Lehmann's bounds on two ¹A′ levels of LiHeH⁴⁺ (isosceles triangle with apex angle 90°, R = 2 bohr)

Two electrons move in the continuum around fixed nuclei: He and H are each a distance R from Li, at an angle of 90°, where R = 2. In atomic units Ĥ = h₁ + h₂ + 1/r₁₂, with h = −∇²/2 − 2/r_He − 3/r_Li − 1/r_H. Energies omit the nuclear repulsion, 3/2 + 6/2 + 2/2.828 ≈ 5.207. The point group is Cs, with He at (1.37, 0, 0), Li at (−0.57, −0.49, 0) and H at (−1.05, 1.46, 0). In the sector ¹A′ (totally symmetric), the levels are E₀ ≤ E₁ ≤ …, with each multiplet counted once. Enclose the lowest few together.

Energy bounds are rounded outwards (lower ones and ρ down, upper ones up), and certified gaps are rounded up. The height above E₀ and its percentage come from the printed bounds.

The states of h below −0.93 are counted by the eigenvalues above 1 of its Birman–Schwinger kernel. Expanding that in 1950 Sturmians, with a bound on the rest, shows that eigenvalue number 28 is at most 0.976, so there are only 27: 18×a′ + 9×a″. Gaussian orbitals |i⟩ approximate those, and 6×a′ + 2×a″ more allow for correlation. Bounds on their residuals prove h ≥ Σ eᵢ|i⟩⟨i| − 0.93(1 − P), where P projects on all 35. These are the main ones used below, with their radius about the centre of charge, their mean inverse distance from each kind of centre (which shows where they sit) and their e:

orbital | √⟨r²⟩ | ⟨1/r_He⟩ | ⟨1/r_Li⟩ | ⟨1/r_H⟩ | e
1a′ | 0.920 | 0.51 | 2.98 | 0.50 | −6.015
2a′ | 1.47 | 1.96 | 0.60 | 0.37 | −3.901
3a′ | 1.64 | 0.48 | 0.75 | 1.01 | −2.827
4a′ | 1.6 | 0.84 | 0.85 | 0.44 | −2.329
5a′ | 2.1 | 0.45 | 0.80 | 0.44 | −2.251
6a′ | 2.2 | 0.59 | 0.51 | 0.54 | −1.877
7a′ | 2.3 | 0.43 | 0.63 | 0.71 | −1.810

Without repulsion a configuration has its bare energy, the sum of its e. A state with an electron outside P is only known to lie above −6.015 − 0.93 = −6.945, a ceiling on every bound from these orbitals. Bazley's projection restores part of the repulsion: by Cauchy–Schwarz, 1/r₁₂ is at least the operator that is (Q r₁₂ Q)⁻¹ on a set Q of configurations and 0 elsewhere, so that replacement lowers every level.

Alone in Q, a configuration is lifted by 1/⟨r₁₂⟩, which is less than its true ⟨1/r₁₂⟩, while the others stay at their bare energies. The lowest few are:

sector | configuration | bare | ⟨r₁₂⟩ | bare + 1/⟨r₁₂⟩ | ⟨1/r₁₂⟩
¹A′ | (1a′)² | −6.015 − 6.015 = −12.030 | 0.7364 | −10.67 | 1.86
¹A′ | 1a′ 2a′ | −6.015 − 3.901 = −9.916 | 1.953 | −9.40 | 0.607
¹A′ | 1a′ 3a′ | −6.015 − 2.827 = −8.842 | 1.706 | −8.26 | 0.761
¹A′ | 1a′ 4a′ | −6.015 − 2.329 = −8.344 | 1.591 | −7.72 | 0.880
¹A′ | 1a′ 5a′ | −6.015 − 2.251 = −8.266 | 1.784 | −7.71 | 0.771
¹A′ | 1a′ 6a′ | −6.015 − 1.877 = −7.892 | 2.338 | −7.46 | 0.514
¹A′ | 1a′ 7a′ | −6.015 − 1.810 = −7.825 | 2.319 | −7.39 | 0.613

That projection supplies a ρ ≤ Eₙ. Take the lowest n Ritz functions ψ of K correlated Gaussians, with upper bounds λ and residuals r = (Ĥ − λ)ψ. If their matrix of (Ĥ − x)(Ĥ − ρ) has k negative eigenvalues, then at least k levels lie between x and ρ, so Eₙ₋ₖ > x. That is Lehmann's bound. Even with half its kinetic energy, h is certified to stay above −11.9. So with T the electrons' kinetic energy and any s > 0, Ĥ + c ≥ (T + s)/2 for c = 23.8 + s/2. Dividing the product by Ĥ + c gives a weighted bound, in which (ρ + c)μ takes the place of ‖r‖² when x is near λ, for a certified μ ≥ 2⟨r|(T + s)⁻¹|r⟩. For comparison, "one by one" estimates the gap from applying that to single functions from the top down, each taking as its ρ the better of the result for the level above and Bazley's bound on it.

¹A′ has 24·25/2 (a′⊗a′) + 11·12/2 (a″⊗a″) = 366 configurations. With Q made from the lowest orbitals:

orbitals | size of Q | E₀ ≥ | E₁ ≥ | E₂ ≥
1 | 1 | −10.673 | −9.916 | −8.842
2 | 3 | −10.663 | −9.389 | −8.842
3 | 6 | −10.653 | −9.388 | −8.344
4 | 7 | −10.651 | −9.387 | −8.344
6 | 16 | −10.623 | −9.370 | −8.243
9 | 31 | −10.611 | −9.365 | −8.228
13 | 55 | −10.607 | −9.361 | −8.215
27 | 216 | −10.595 | −9.357 | −8.210
31 | 286 | −10.564 | −9.352 | −8.196
35 | 366 | −10.472 | −9.342 | −8.185

Take n = 2, ρ = −8.185, s = 5 and c = 26.3. In brackets is each Ritz value's gap to its weighted lower bound, with both rounded outwards:

K | λ₀ | λ₁ | seconds
8 | −10.253 (1.303) | −9.227 (2.075) | 0.1
16 | −10.316 (0.212) | −9.287 (0.565) | 0.2
32 | −10.326 (0.039) | −9.303 (0.102) | 0.6
64 | −10.3284 (0.0074) | −9.306 (0.013) | 2.0
128 | −10.32873 (0.00055) | −9.3067 (0.0019) | 6.7
256 | −10.328754 (0.000079) | −9.30675 (0.00022) | 27

At K = 256, the certified gaps compare with the estimates from the matrix's diagonal alone:

level | ‖r‖²/(ρ − λ) | unweighted gap | μ(ρ + c)/(ρ − λ) | weighted gap | one by one
E₀ | 0.424/2.143754 ≈ 0.20 | 0.20 | 9.25×10⁻⁶·18.115/2.143754 ≈ 7.8×10⁻⁵ | 0.000079 | 0.00015
E₁ | 0.504/1.12175 ≈ 0.45 | 0.45 | 1.30×10⁻⁵·18.115/1.12175 ≈ 0.00021 | 0.00022 | 0.00021

level | leading configurations (uncertified) | best enclosure | height above E₀
E₀ | (1a′)² 95% | [−10.328833, −10.328754] | —
E₁ | 1a′ 2a′ 95% | [−9.30697, −9.30675] | [1.021784, 1.022083] (±0.015%)